Order of two Bloch levels at R in a tetragonal lattice with space group P4₂/mcm

A particle in the infinite continuum has H = −∇² + V, with

V = 0.3 C₁ + 0.8 C₂
C₁ = cos x + cos y
C₂ = sin x sin y cos z

The coordinates are the phases bᵢ·r of the cell's reciprocal basis, so ∇² = ∂x² + ∂y² + 0.25∂z², with energies in units of ħ²b₁²/2m. Reciprocal vectors G = (h, j, l) have integer entries, and |G|² = h² + j² + 0.25l².

At Bloch vector k = (1/2, 0, 1/2), sector A is even under (x, y, z) → (x, −y, −z + π), and odd under (−x, −y, z). Sector B is even under (−x, −y, z), and odd under (x, −y, −z + π). Bound their lowest levels, E_A and E_B, and Δ = E_B − E_A.

Bounds are rounded outwards (lower ones down, upper ones up), and each term in a sum's upper bound is rounded up. Percentages, and bounds on Δ for this V, come from the printed numbers.

Term by term V ≥ −(0.3×2 + 0.8×1) = −1.4, and subdividing the cell proves V ≥ v = −0.913.

Sector A has symmetrized waves of kinetic energy 0.3125, 0.8125, 1.3125, …, of which ten are needed.

function | kinetic energy t | mean square
f₁ = sin(x/2) cos(z/2) + sin(x/2) sin(z/2) | 0.3125 | 1/2
f₂ = sin(x/2 + y) sin(z/2) + sin(x/2 − y) cos(z/2) | 1.3125 | 1/2
f₃ = sin(x/2 + y) cos(z/2) + sin(x/2 − y) sin(z/2) | 1.3125 | 1/2
f₄ = sin(x/2 + y) sin(3z/2) − sin(x/2 − y) cos(3z/2) | 1.8125 | 1/2
f₅ = sin(x/2 + y) cos(3z/2) − sin(x/2 − y) sin(3z/2) | 1.8125 | 1/2
f₆ = sin(3x/2) cos(z/2) + sin(3x/2) sin(z/2) | 2.3125 | 1/2
f₇ = sin(3x/2 + y) sin(z/2) + sin(3x/2 − y) cos(z/2) | 3.3125 | 1/2
f₈ = sin(3x/2 + y) cos(z/2) + sin(3x/2 − y) sin(z/2) | 3.3125 | 1/2
f₉ = sin(3x/2 + y) sin(3z/2) − sin(3x/2 − y) cos(3z/2) | 3.8125 | 1/2
f₁₀ = sin(3x/2 + y) cos(3z/2) − sin(3x/2 − y) sin(3z/2) | 3.8125 | 1/2

C₁f₁ = −(1/2) f₁ + (1/2) f₂ + (1/2) f₃ + (1/2) f₆
C₂f₁ = −(1/8) f₂ + (1/8) f₃ + (1/8) f₄ + (1/8) f₅ + (1/8) f₇ − (1/8) f₈ − (1/8) f₉ − (1/8) f₁₀
Vf₁ = −0.15 f₁ + 0.05 f₂ + 0.25 f₃ + 0.1 f₄ + 0.1 f₅ + 0.15 f₆ + 0.1 f₇ − 0.1 f₈ − 0.1 f₉ − 0.1 f₁₀

So f₁ has energy θ = 0.3125 − 0.15 = 0.1625, and squared couplings (after normalization) w₂ = 0.05² = 0.0025, w₃ = 0.25² = 0.0625, w₄ = 0.1² = 0.01, w₅ = 0.1² = 0.01, w₆ = 0.15² = 0.0225, w₇ = 0.1² = 0.01, w₈ = 0.1² = 0.01, w₉ = 0.1² = 0.01 and w₁₀ = 0.1² = 0.01. Orthogonal to f₁, H ≥ t + v ≥ 0.8125 − 0.913 = −0.1005. By the Schur complement, any E below −0.1005 with Σ w/(t + v − E) ≤ θ − E is a lower bound. At E = −0.11 the sum is 0.065/0.5095 + 0.02/1.0095 + 0.0225/1.5095 + 0.02/2.5095 + 0.02/3.0095 ≤ 0.128 + 0.020 + 0.015 + 0.008 + 0.007 = 0.178, and θ − E = 0.2725, so E_A ≥ −0.11. Temple's inequality gives nothing from f₁, since −0.1005, the bound on the sector's second level, doesn't exceed θ. V averages 0 in f₃, so f₁ + u f₃ has energy (0.1625 + 0.5 u + 1.3125 u²)/(1 + u²), and u = −0.21 gives E_A ≤ 0.12.

Sector B starts at t = 0.3125, 0.8125, 1.3125, …, of which ten are needed.

function | t | mean square
g₁ = cos(x/2) cos(z/2) − cos(x/2) sin(z/2) | 0.3125 | 1/2
g₂ = cos(x/2 + y) cos(z/2) − cos(x/2 − y) sin(z/2) | 1.3125 | 1/2
g₃ = cos(x/2 + y) sin(z/2) − cos(x/2 − y) cos(z/2) | 1.3125 | 1/2
g₄ = cos(x/2 + y) cos(3z/2) + cos(x/2 − y) sin(3z/2) | 1.8125 | 1/2
g₅ = cos(x/2 + y) sin(3z/2) + cos(x/2 − y) cos(3z/2) | 1.8125 | 1/2
g₆ = cos(3x/2) cos(z/2) − cos(3x/2) sin(z/2) | 2.3125 | 1/2
g₇ = cos(3x/2 + y) cos(z/2) − cos(3x/2 − y) sin(z/2) | 3.3125 | 1/2
g₈ = cos(3x/2 + y) sin(z/2) − cos(3x/2 − y) cos(z/2) | 3.3125 | 1/2
g₉ = cos(3x/2 + y) cos(3z/2) + cos(3x/2 − y) sin(3z/2) | 3.8125 | 1/2
g₁₀ = cos(3x/2 + y) sin(3z/2) + cos(3x/2 − y) cos(3z/2) | 3.8125 | 1/2

C₁g₁ = (1/2) g₁ + (1/2) g₂ − (1/2) g₃ + (1/2) g₆
C₂g₁ = −(1/8) g₂ − (1/8) g₃ − (1/8) g₄ + (1/8) g₅ − (1/8) g₇ − (1/8) g₈ − (1/8) g₉ + (1/8) g₁₀
Vg₁ = 0.15 g₁ + 0.05 g₂ − 0.25 g₃ − 0.1 g₄ + 0.1 g₅ + 0.15 g₆ − 0.1 g₇ − 0.1 g₈ − 0.1 g₉ + 0.1 g₁₀

Here θ = 0.3125 + 0.15 = 0.4625, and w₂ = 0.05² = 0.0025, w₃ = 0.25² = 0.0625, w₄ = 0.1² = 0.01, w₅ = 0.1² = 0.01, w₆ = 0.15² = 0.0225, w₇ = 0.1² = 0.01, w₈ = 0.1² = 0.01, w₉ = 0.1² = 0.01 and w₁₀ = 0.1² = 0.01. E must stay below 0.8125 − 0.913 = −0.1005. At E = −0.11 the sum is 0.065/0.5095 + 0.02/1.0095 + 0.0225/1.5095 + 0.02/2.5095 + 0.02/3.0095 ≤ 0.128 + 0.020 + 0.015 + 0.008 + 0.007 = 0.178, and θ − E = 0.5725, so E_B ≥ −0.11. Temple fails, as −0.1005 ≤ θ. V averages 0 in g₃, so g₁ + u g₃ has energy (0.4625 − 0.5 u + 1.3125 u²)/(1 + u²), and u = 0.27 gives E_B ≤ 0.40.

So far −0.23 ≤ Δ ≤ 0.51, which leaves the order open. Now let P project on a sector's n functions of least kinetic energy, listed above or not. Ritz's upper bound ignores the rest. Schur's lower bound keeps the couplings to them, but lowers V to −0.913 among them. Aronszajn's lowers W = V + 0.913 ≥ 0 to WP(PWP)⁻¹PW, and also bounds the second level, which Temple's inequality needs.

sector | n | Ritz (upper) | Schur | Aronszajn | Temple | (upper − best lower)/splitting | time
A | 1 | 0.17 | −0.11 | −0.11 | no bound | 101% | 5 ms
A | 4 | 0.105 | 0.050 | 0.055 | −0.104 | 18% | 5 ms
A | 11 | 0.088 | 0.067 | 0.068 | −0.021 | 7.2% | 7 ms
A | 25 | 0.07330 | 0.07281 | 0.07282 | 0.06767 | 0.17% | 8 ms
A | 56 | 0.072895 | 0.072877 | 0.072878 | 0.072568 | 0.0062% | 13 ms
A | 129 | 0.07287942 | 0.07287933 | 0.07287933 | 0.07287701 | 3.3×10⁻⁵% | 40 ms
B | 1 | 0.47 | −0.11 | −0.11 | no bound | 210% | 4 ms
B | 4 | 0.394 | 0.317 | 0.323 | 0.112 | 26% | 5 ms
B | 11 | 0.361 | 0.345 | 0.345 | 0.281 | 5.8% | 5 ms
B | 25 | 0.34987 | 0.34920 | 0.34922 | 0.34227 | 0.24% | 6 ms
B | 56 | 0.349302 | 0.349288 | 0.349288 | 0.349041 | 0.0051% | 11 ms
B | 129 | 0.34928956 | 0.34928944 | 0.34928944 | 0.34928598 | 4.3×10⁻⁵% | 32 ms

Hence 0.27641002 ≤ Δ ≤ 0.27641023, and A is lower. Among all the levels at this k (uncertified), E_A is shared by bands 1 and 2 and E_B is shared by bands 3 and 4.

First-order perturbation theory gives Δ = 0.3. Second order gives 0.1625 − 0.065/1 − 0.02/1.5 − 0.0225/2 − 0.02/3 − 0.02/3.5 ≈ 0.0605 for A, which is provably too low, by about 4.5% of |Δ|. For B it gives 0.4625 − 0.065/1 − 0.02/1.5 − 0.0225/2 − 0.02/3 − 0.02/3.5 ≈ 0.3605, which is provably too high, by about 4.1% of |Δ|.

By Hellmann–Feynman, ⟨C⟩ is a level's slope in that term's amplitude. The means in the converged states are uncertified, and the last column is proved.

term | mean in f₁ | in state A | in g₁ | in state B | Δ without the term
C₁ | −1/2 | −0.81 | 1/2 | 0.10 | [−0.000001, 0.000001]
C₂ | 0 | −0.09 | 0 | −0.15 | [0.298, 0.299]